Bounds from concavity in the periodic Anderson model on the chain at n = 1

Spin-½ electrons move on an infinite one-dimensional lattice. Each site i also has a second orbital, labelled i′. The bonds are j–(j+1). Each site has two bonds.

  H = −Σ_bonds t T_ij + Σ_sites [U₂ d_i′ + ε′ n_i′ − v T_ii′],

with T_ij = Σ_σ (c†_iσ c_jσ + h.c.), n_i = n_i↑ + n_i↓ and d_i = n_i↑ n_i↓. Here t = 1, U₂ = 6, ε′ = −3 and v = 2. There is n = 1 electron per site, and e is the ground-state energy per site. What do energy bounds at other values of v prove about w = ⟨∂H/∂v⟩ per site, in any ground state at v = 2?

Bounds on e and w are rounded outwards (lower ones down, upper ones up), and a tiny safety margin can shift even round values. Gaps come from the printed numbers.

Here w = −⟨T_ii′⟩, averaged over equivalent terms. The ground state at v = 2 is a trial state at any other v, so e(v) ≤ e(2) + (v − 2)w. A lower bound at a larger v therefore limits w from below, and one at a smaller v from above.

Lower bounds come from Anderson's argument. In a symmetry-averaged state equivalent terms have equal means, so one cell of H − μ Σ (n_i + n_i′) has the same mean as any cluster operator h with the same total coefficient for each type of term. That mean is at least the lowest level of h over all particle numbers. The coefficients are optimized on the sites 0 1, and then on 0 1 2 3, there with T_ij and S_i·S_j allowed on further pairs (S_i the spin at i), in 7 s a point. Upper bounds are from matrix-product states of bond dimension up to 56. The gap between the two is given relative to the energy that the upper bound gains over uncorrelated sites, filled at random so as to minimize just the on-site terms.

At v = 2, with sites numbered from 1 as listed, the coefficients on two sites, at μ = −2.674, round to
  h = −2(T_11′ + T_22′)/2 − T_12 + 6(d_1′ + d_2′)/2 − 0.326(n_1′ + n_2′)/2 + 2.674(n_1 + n_2)/2.
With 0, 1, 2, … electrons the lowest levels are about 0.00, −0.94, −1.709, −1.709, −0.98, 0.97, 3.64, 7.08, 10.70. The proved minimum gives e ≥ −1.7095 − 2.674 = −4.3835.

At v = 4, the coefficients on two sites, at μ = −4.17, round to
  h = −4(T_11′ + T_22′)/2 − T_12 + 6(d_1′ + d_2′)/2 + 1.17(n_1′ + n_2′)/2 + 4.17(n_1 + n_2)/2.
The levels are about 0.00, −1.18, −2.139, −2.136, −1.55, 2.03, 6.20, 11.33, 16.68. The proved minimum gives e ≥ −2.1393 − 4.17 = −6.3093.

The table's other lower bounds, including all those on 4 sites, come from separate certificates that are not shown. Unless stated otherwise, what follows uses the better lower bound in each row.
v | lower bound, 2 sites | lower bound, 4 sites | upper bound | uncorrelated sites | gap
0 | −3.0001 | −3.0001 | – | – | –
0.5 | −3.1437 | −3.1105 | – | – | –
1 | −3.4939 | −3.3878 | −3.3792 | −3.3028 | 11%
1.5 | −3.9241 | −3.7551 | – | – | –
2 | −4.3835 | −4.1749 | −4.1627 | −4.0000 | 7.5%
3 | −5.3366 | −5.0934 | – | – | –
4 | −6.3093 | −6.0505 | −6.0156 | −5.7720 | 14%
6 | −8.2779 | −8.0059 | – | – | –
8 | −10.2601 | −9.9826 | – | – | –

The chords from v = 2 are:
  to 0: w ≤ (−4.1627 + 3.0001)/2 ≤ −0.581
  to 0.5: w ≤ (−4.1627 + 3.1105)/1.5 ≤ −0.701
  to 1: w ≤ (−4.1627 + 3.3878) ≤ −0.774
  to 1.5: w ≤ (−4.1627 + 3.7551)/0.5 ≤ −0.815
  to 3: w ≥ (−5.0934 + 4.1627) ≥ −0.931
  to 4: w ≥ (−6.0505 + 4.1627)/2 ≥ −0.944
  to 6: w ≥ (−8.0059 + 4.1627)/4 ≥ −0.961
  to 8: w ≥ (−9.9826 + 4.1627)/6 ≥ −0.970
So −0.931 ≤ w ≤ −0.815, from v = 3 and 1.5. The trial state has −0.866 (uncertified). With two sites the range is −1.017 to −0.679.

At v = 1 the best chords go to 1.5 and 0.5: w ≥ (−3.7551 + 3.3792)/0.5 ≥ −0.752 and w ≤ (−3.3792 + 3.1105)/0.5 ≤ −0.537, against −0.659 in the trial state.
At v = 4 the best chords go to 8 and 3: w ≥ (−9.9826 + 6.0156)/4 ≥ −0.992 and w ≤ (−6.0156 + 5.0934) ≤ −0.922, against −0.960 in the trial state.
Thus w falls by at least 0.17 from v = 1 to 4. Concavity also fills in the table: e(2.5) is at least the average of −4.1749 and −5.0934, so at least −4.6342, and at most −4.1627 + 0.5 × (−0.815) ≤ −4.5702.